The low levels of He₂H₁₀¹³⁺ as an eclipsed pentagonal dumbbell

Nucleus 1 (charge 2) is at (0,0,0.4); nucleus 2 (charge 2) is at (0,0,−0.4); nuclei 3–7 (charge 1) are at height z = 0.8, 0.68 from the z axis, at azimuths 0°, 72°, …, 288°; nuclei 8–12 (charge 1) are at height z = −0.8, 0.68 from the z axis, at azimuths 0°, 72°, …, 288°. They are held fixed. An electron in ℝ³, at distances r₁, …, r₁₂ from them, has H = −½Δ − 2/r₁ − 2/r₂ − 1/r₃ − … − 1/r₁₂ in atomic units. Which levels lie below −6.845, and in what order?

Bounds are rounded outwards (lower ones down, upper ones up). Gaps come from the printed bounds.

The point group D₅h makes the sites within {1,2} and {3–12} equivalent. Its 8 symmetry sectors are named here by a function that belongs to each, about the centroid, (s) being the invariant one and φ the azimuth; (x,y), (xy), (xz) and (xyz) are 2-fold. The second level of (s) is called 2(s). One s orbital on each of the 12 sites spans 2×(s), (x,y), 2×(z), (xy), (xz) and (xyz), and the 36 p orbitals span 3×(s), 4×(x,y), 3×(z), 3×(xy), 4×(xz), 3×(xyz), (sin 5φ) and (z sin 5φ).

The table gives the distances Rᵢⱼ and, from their unrounded values, the potential of the other charges Zⱼ and ⟨H⟩ (rounded up) in each nucleus's own 1s orbital.
site | to 1,2 | to 3–12 | Σ Zⱼ/Rᵢⱼ | 1s energy
1 | 0.8 | 0.789 (×5), 1.38 (×5) | 12.5 | −13.4
3 | 0.789, 1.38 | 0.799 (×2), 1.29 (×2), 1.6, 1.79 (×2), 2.06 (×2) | 10.7 | −8.71

By Birman–Schwinger, the levels below −(3.7)²/2 are as many as the eigenvalues above 3.7 of Σ ZᵢPᵢₙ/n, where Zᵢ is site i's charge and Pᵢₙ projects on its shell n of Sturmians (hydrogen orbitals with exponent 3.7) in the inner product of −½Δ + 6.845. Past shell N, replacing 1/n by 0 can only lower that count, and by 1/(N+1) only raise it. The larger count is finite once 14/(N+1) < 3.7, from N = 3 on. Interval arithmetic gives these numbers of levels in each sector, and of states in all:
N | (s) | (x,y) | (z) | (xy) | (xz) | others | states | time
2 | ≥1 | ≥0 | ≥0 | ≥0 | ≥0 | ≥0 | ≥1 | 7 ms
3 | 1–6 | 0–4 | 1–5 | 0–4 | 0–4 | 0–3 | 2–41 | 30 ms
4 | 1–3 | 1–2 | 1–2 | 0–1 | 0–1 | 0–1 | 4–15 | 40 ms
6 | 3 | 1 | 1–2 | 1 | 1 | 0 | 10–11 | 70 ms
8 | 3 | 1 | 2 | 1 | 1 | 0 | 11 | 0.2 s
So exactly 11 states, not counting spin, lie below −6.845.

Moving the exponent from 3.7 until a count changes encloses each level E.
level | N=4 (0.1 s) | N=8 (0.3 s) | N=13 (2.8 s) | functions | last gap/(−E)
1(s) | [−14.9, −13.1] | [−14.561, −14.492] | [−14.543, −14.526] | 588 | 0.1%
2(s) | [−9.84, −6.64] | [−9.236, −9.151] | [−9.218, −9.205] | 588 | 0.1%
3(s) | [−8.47, −5.53] | [−7.872, −7.784] | [−7.855, −7.843] | 588 | 0.2%
1(x,y) | [−10.5, −8.5] | [−10.181, −10.142] | [−10.1747, −10.1700] | 983 | 0.05%
1(z) | [−13.0, −9.9] | [−12.449, −12.367] | [−12.428, −12.407] | 588 | 0.2%
2(z) | [−8.79, −4.36] | [−7.52, −7.29] | [−7.462, −7.429] | 588 | 0.4%
1(xy) | [−7.76, −5.15] | [−7.257, −7.195] | [−7.2471, −7.2423] | 977 | 0.07%
1(xz) | [−9.39, −5.96] | [−8.722, −8.630] | [−8.706, −8.695] | 983 | 0.1%
Of 24 pairs of levels in different sectors, these columns order 11, 24 and 24. N = 13 proves 1(s) < 1(z) < 1(x,y) < 2(s) < 1(xz) < 3(s) < 2(z) < 1(xy).

The first excitation, to 1(z), costs between 2.09 and 2.14.

With all lengths times 2, N = 13 gives 1(s) in [−8.466, −8.411], 1(z) in [−7.884, −7.809], 1(x,y) in [−6.2156, −6.2078], 2(s) in [−6.086, −6.070], 1(xz) in [−5.810, −5.794], 3(s) in [−5.423, −5.375], 2(z) in [−5.681, −5.615] and 1(xy) in [−4.973, −4.959]. So on the way 3(s) crosses 2(z).